The transverse-field Ising model on a polyhedron of 12 triangles and 8 quadrilaterals, at Γ = 4

With Pauli matrices on 16 sites, H = C − Γ Σ Xᵢ and C = Σ J ZᵢZⱼ over 34 bonds:
J = 1 on the path 1–2–…–16, 1–4, 1–8, 2–4, 2–7, 3–6, 5–8, 5–12, 6–10, 6–11, 6–12, 7–10, 8–10, 8–12, 9–12, 9–15, 10–16, 11–14, 13–15, 14–16
Bound the lowest energy E₀.

Bounds are rounded outwards (lower ones down, upper ones up), and the values g(b) are rounded down before they are summed. Errors come from the printed bounds.

C is least, −22, in 4 configurations, such as {1,3,5,7,10,12,14,15} down, which frustrates 2–4, 5–12, 6–11, 7–10, 8–9, 14–15. So −22 − 16×4 = −86 ≤ E₀ ≤ −64, the energy with every X = 1. Give each site half of its bonds' energy, of size at most ½Σ|J|. Xᵢ anticommutes with that, so E₀ ≥ −4×√(4² + 1.5²) − 8×√(4² + 2²) − 4×√(4² + 3²) ≥ −72.866.

No off-diagonal element is positive, so E₀ ≥ min Hψ/ψ over configurations, for any ψ > 0 (Barta). Take ψ = r^(C/2) with r = 0.895. If flipping site i raises C by 2bᵢ, then Hψ/ψ = Σ g(bᵢ) with g(b) = −b/2 − 4×0.895ᵇ, which is at least −5.056 at b = 6, −4.567 at 4, −4.368 at 3, −4.205 at 2, −4.08 at 1, −4 at 0, −3.97 at −1, −3.994 at −2, −4.08 at −3, −4.235 at −4, −4.783 at −6. The worst configuration at 8 of the 26 values of C:
C | configurations | down spins of the worst | Hψ/ψ
−22 | 4 | {1,3,5,7,10,12,14,15} | 4g(4) + 4g(3) + 8g(2) ≥ −69.38
−18 | 40 | {1,3,5,7,10,12,14} | 5g(4) + 2g(3) + 5g(2) + 2g(1) + g(0) + g(−2) ≥ −68.75
−16 | 104 | {1,3,5,7,9,11,13} | 4g(4) + 3g(3) + 5g(2) + 3g(0) + g(−3) ≥ −68.477
−4 | 7720 | {2,6,8,13} | 2g(6) + g(4) + g(3) + g(2) + 2g(1) + 2g(0) + 6g(−2) + g(−3) ≥ −67.456
6 | 4836 | {1,3,5,7} | 2g(4) + 2g(3) + 2g(2) + 2g(0) + 2g(−3) + 6g(−4) ≥ −67.85
14 | 620 | {2,4,14} | g(4) + 2g(2) + 2g(1) + 2g(−1) + 4g(−2) + g(−4) + 4g(−6) ≥ −68.42
26 | 20 | {2} | g(4) + 2g(−1) + 2g(−2) + 2g(−3) + 5g(−4) + 4g(−6) ≥ −68.962
34 | 2 | {} | 4g(−3) + 8g(−4) + 4g(−6) ≥ −69.332
The other 18 values of C give at least −68.79, so Barta's bound is E₀ ≥ −69.38.

The eigenvector certifies −65.97123 ≤ E₀ ≤ −65.97122. It has mean X ≈ 0.97, and weight ≈ 0.0010 on the 4 minima of C. Optimized Barta and Rayleigh bounds, with sizes counted after symmetry, and errors from that upper end relative to the 1.97122 that it gains below −64:
  log ψ ∝ C (1 parameter): −69.359 (172%) and −65.938 (1.7%)
  a weight per bond (7 parameters): −68.380 (122%) and −65.944 (1.4%)
  + ZᵢZⱼ at distance 2 (18 parameters, 0.5 s): −66.372 (20%) and −65.97026 (0.049%)
  + all ZᵢZⱼ (26 parameters, 0.5 s): −66.167 (9.9%) and −65.97106 (<0.01%)
  + any function of each bᵢ (35 parameters, 0.9 s): −66.031 (3.0%) and −65.97119 (<0.01%)
Minimizing ⟨H⟩ subject only to ⟨O†O⟩ ≥ 0 needs no enumeration. It gives −66.022 (2.6%; 82 moments) with O spanned by 1 and single Paulis, −66.022 (2.6%; 220 moments) with bond ZZ too and −65.9726 (0.070%; 1739 moments, 4 s) with all bond strings.

The two simple lower bounds at other fields, each retuned, with wC shared out among the sites and the rest bounded by C's minimum:
Γ | w | anticommutation ≥ | r | Barta ≥ | E₀ ≤
0.25 | 0.1 | −25.09 | 0.571 | −22.95 | −22.19
1 | 0.4 | −34.36 | 0.7345 | −29.07 | −25.26
3 | 1 | −59.24 | 0.868 | −54.75 | −50.62
10 | 1 | −163.80 | 0.9533 | −162.40 | −160.81